Moment hierarchy for the spin-3/2 Heisenberg model on a modulated square-octagon lattice, J = (1, 0.8, 1, 0.3)

Spins 3/2 sit on an infinite square-octagon lattice with a periodic pattern of couplings. Its 2D cell has four sites (A1, A2, B1, B2), and A2(0,−1) is A2 shifted by (0,−1) cells. Each cell's six bonds form four classes of equivalent bonds:
class 1, J₁ = 1: A1–B1, A2–B2 (making dimers)
class 2, J₂ = 0.8: A1–A2(0,−1) (making dimers)
class 3, J₃ = 1: A1–B2, A2–B1 (making dimers)
class 4, J₄ = 0.3: B1–B2(1,0) (making dimers)
At these couplings classes 1 and 3 are also equivalent to each other, but only symmetries that keep each class are used.
H = Σ J Sᵢ·Sⱼ counts each bond once, with ħ = 1. Bound the ground-state energy per site, e.

Bounds and proved ranges are rounded outwards (lower ends down, upper ends up). Gaps and percentages come from the printed numbers.

Let c₁, c₂, c₃, c₄ be the means of ⟨S·S⟩ over each class. Then e = 0.5 c₁ + 0.2 c₂ + 0.5 c₃ + 0.075 c₄. Squares give a first bound. Their four-spin terms cancel by S×S = iS, and an unbonded pair is given its extreme S·S.
Let S be A1's spin, and L₁ the spin of B1, L₂ the spin of A2(0,−1) and L₃ the spin of B2. For U = −4.7 S − 1.5 L₁ − 0.8 L₂ − 1.5 L₃ + iS×(L₁ + 0.5 L₂ + L₃) and V = 7 + S·(L₁ + 0.5 L₂ + L₃),
  0 ≤ U†·U + V² = 131.8375 + 33.5 S·L₁ + 18.17 S·L₂ + 33.5 S·L₃ + 6L₁² + 6.15 L₁·L₂ + 12L₁·L₃ + 1.5775 L₂² + 6.15 L₂·L₃ + 6L₃².
On average S·L₁ = c₁, S·L₂ = c₂, S·L₃ = c₃, L₁² = 3.75, L₁·L₂ ≤ 2.25, L₁·L₃ ≤ 2.25, L₂² = 3.75, L₂·L₃ ≤ 2.25 and L₃² = 3.75, so 33.5 c₁ + 18.17 c₂ + 33.5 c₃ ≥ −237.428125.
Let S be B1's spin, and L₁ the spin of A1, L₃ the spin of A2 and L₄ the spin of B2(1,0). For U = −4.7 S − 1.5 L₁ − 1.5 L₃ − 0.8 L₄ + iS×(L₁ + L₃ + 0.5 L₄) and V = 7 + S·(L₁ + L₃ + 0.5 L₄),
  0 ≤ U†·U + V² = 131.8375 + 33.5 S·L₁ + 33.5 S·L₃ + 18.17 S·L₄ + 6L₁² + 12L₁·L₃ + 6.15 L₁·L₄ + 6L₃² + 6.15 L₃·L₄ + 1.5775 L₄².
On average S·L₁ = c₁, S·L₃ = c₃, S·L₄ = c₄, L₁² = 3.75, L₁·L₃ ≤ 2.25, L₁·L₄ ≤ 2.25, L₃² = 3.75, L₃·L₄ ≤ 2.25 and L₄² = 3.75, so 33.5 c₁ + 33.5 c₃ + 18.17 c₄ ≥ −237.428125.
Multiplying by 0.01101 and 0.003918 and adding gives e ≥ −3.54433 + R, with the remainder R = −0.00009 c₁ − 0.00006 c₂ − 0.00009 c₃ + 0.00381 c₄ (rounded away from zero). Since c₁ ≤ 9/4, c₂ ≤ 9/4, c₃ ≤ 9/4 and c₄ ≥ −15/4, R ≥ −0.01483. So e ≥ −3.5592.

Any state bounds e from above. These repeat a unit along the given cell vectors, perhaps with commuting or disjoint gates on top, so that interval arithmetic can evaluate them on the infinite lattice.
optimized unit | repeated by | e ≤
eight unentangled spins | (1,1) (1,−1) | −2.8687
eight spins with 12 commuting gates exp(−iθSᶻSᶻ), one a bond, in local axes | (1,1) (1,−1) | −3.2348
one 8-site cluster | (1,1) (1,−1) | −3.3060
one 8-site cluster joined by three 2-site gates | (1,1) (1,−1) | −3.3469

The matrix ⟨P†Q⟩ over any list of operators is positive semidefinite in every state. A ground state averaged over symmetries keeps its energy, so entries can be equated under translations and 2 point operations, and many vanish or coincide by spin symmetries and time reversal. Optimizing over the remaining entries, or moments, is a semidefinite program, whose dual certificate is verified in interval arithmetic. Lists are centred on A1 and B1, with 1 included, and reach is the sum of an operator's sites' distances from the centre, in bonds. For example, with A1, B1, A2(0,−1) as sites 0 to 2, the matrix's real part, summed over components, includes
P \ Q | S₀ | S₁ | S₂ | iS₀×S₁ | iS₀×S₂
S₀ | 15/4 | c₁ | c₂ | −c₁ | −c₂
S₁ | c₁ | 15/4 | ⟨S₁·S₂⟩ | c₁ | 0
S₂ | c₂ | ⟨S₁·S₂⟩ | 15/4 | 0 | c₂
iS₀×S₁ | −c₁ | c₁ | 0 | 225/16 − c₁ − ⟨(S₀·S₁)²⟩ | (15/4)⟨S₁·S₂⟩ − Re⟨(S₀·S₁)(S₀·S₂)⟩
iS₀×S₂ | −c₂ | 0 | c₂ | (15/4)⟨S₁·S₂⟩ − Re⟨(S₀·S₁)(S₀·S₂)⟩ | 225/16 − c₂ − ⟨(S₀·S₂)²⟩

rung | operators added (how many at each centre) | moments | e ≥ | relative gap to −3.3469 | uncertified c₁, c₂, c₃, c₄ | seconds
1 | Sᵢ to reach 1 (4+4) | 10 | −4.7813 | 43% | −3.75, −3.75, −3.75, −3.75 | <0.1
2 | Sᵢ to reach 4 (28+28) | 120 | −4.7813 | 43% | −3.75, −3.75, −3.75, −3.75 | <0.1
3 | Sᵢ·Sⱼ on bonds to reach 3 (9+9) | 162 | −4.7813 | 43% | −3.75, −3.75, −3.75, −3.75 | <0.1
4 | Sᵢ×Sⱼ on bonds to reach 5 (18+18) | 351 | −3.4343 | 2.6% | −2.81, −2.38, −2.81, −2.04 | <0.1
5 | rank-2 SᵢSⱼ on bonds to reach 3 (9+9) | 351 | −3.4342 | 2.6% | −2.81, −2.38, −2.81, −2.04 | <0.1
6 | products of spins two steps apart to reach 2 (24+24) | 699 | −3.4156 | 2.1% | −2.80, −2.33, −2.80, −2.04 | 0.3
7 | three-spin products to reach 3 (36+36) | 1389 | −3.4058 | 1.8% | −2.79, −2.31, −2.79, −2.01 | 1
8 | Sᵢ to reach 7 (76+76); Sᵢ·Sⱼ on bonds to reach 5 (18+18); Sᵢ×Sⱼ on bonds to reach 9 (51+51); rank-2 SᵢSⱼ on bonds to reach 5 (18+18); products of spins two steps apart to reach 4 (60+60); three-spin products to reach 4 (40+40) | 4329 | −3.3905 | 1.3% | −2.79, −2.29, −2.79, −1.94 | 20
Rank 2 is the symmetric traceless part of the tensor product, and pairs two steps apart get all three products. Three-spin products live on connected triples, as Sᵢ(Sⱼ·Sₖ) and Sᵢ·(Sⱼ×Sₖ). The levels of a two-arm star require c₁ + c₃ ≥ −6, but rungs 1, 2 and 3 have −7.50, −7.50 and −7.50. Rung 4 has −5.62.

Starting from rung 7's −3.4058, each group of operators is either dropped or extended by one shell, and the extensions' gains were used to choose rung 8:
operators | e ≥ if dropped | next reach (how many) | moments | e ≥ if extended
Sᵢ | −3.4441 | 5 (41+41) | 1723 | −3.4004
Sᵢ·Sⱼ on bonds | −3.4118 | 5 (18+18) | 1521 | −3.4058
Sᵢ×Sⱼ on bonds | −3.4403 | 7 (33+33) | 1761 | −3.3990
rank-2 SᵢSⱼ on bonds | −3.4058 | 5 (18+18) | 1521 | −3.4058
products of spins two steps apart | −3.4116 | 4 (60+60) | 1989 | −3.4036
three-spin products | −3.4156 | 4 (40+40) | 1467 | −3.4057
Dropping Sᵢ costs most, 0.0383 or 65% of that rung's gap. Of the extensions that were run, that of Sᵢ×Sⱼ on bonds gains most, 0.0068 or 12% of that rung's gap.

Rung 8 raises the −3.5592 worked out above to −3.3905, with a separate certificate that isn't printed. So −3.3905 ≤ e ≤ −3.3469, which is 0.4782 to 0.5218 below the unentangled state's −2.8687. Quantum Monte Carlo on 1024 sites at temperature 1/20 gives an uncertified −3.3610 ± 0.0007, 68% of the way from the lower bound to the upper. Minimizing and maximizing a mean under rung 7 and e ≤ −3.3469 bounds it too.
symmetry-averaged mean | rung 8, uncertified | best trial state | proved range
c₁ | −2.786 | −2.755 | −3.107 to −2.389
c₂ | −2.294 | −2.252 | −2.805 to −1.602
c₃ | −2.786 | −2.755 | not run
c₄ | −1.940 | −1.890 | −2.647 to −0.829
S·S on A1–A2 (2 steps) | 2.163 | not run | ≥ 1.816
S·S on A1–B1(−1,0) (2 steps) | 1.648 | not run | 0.581 to 2.137
S·S on A1–A1(1,0) (3 steps) | −1.528 | not run | −2.278 to −0.281
S·S on A1–A1(0,1) (3 steps) | −1.745 | not run | not run
S·S on A1–A2(1,−1) (4 steps) | 1.502 | not run | not run

At other values of J₂, rung 7 and a state with commuting gates, its repeating unit and angles chosen afresh for each row, give these bounds, beside the rung's uncertified means:
J₂ | e ≥ | e ≤ | relative gap | c₁ | c₂ | c₃ | c₄ | S·S on A1–A2
0.2 | −3.1071 | −2.9014 | 7.1% | −2.91 | −1.50 | −2.91 | −1.63 | 2.24
0.4 | −3.1931 | −3.0070 | 6.2% | −2.87 | −1.90 | −2.87 | −1.81 | 2.22
0.6 | −3.2944 | −3.1184 | 5.6% | −2.83 | −2.14 | −2.83 | −1.93 | 2.20
1 | −3.5246 | −3.3554 | 5.0% | −2.76 | −2.44 | −2.76 | −2.07 | 2.15
1.2 | −3.6493 | −3.4797 | 4.9% | −2.73 | −2.54 | −2.73 | −2.12 | 2.12
1.6 | −3.9120 | −3.7373 | 4.7% | −2.67 | −2.70 | −2.67 | −2.19 | 2.05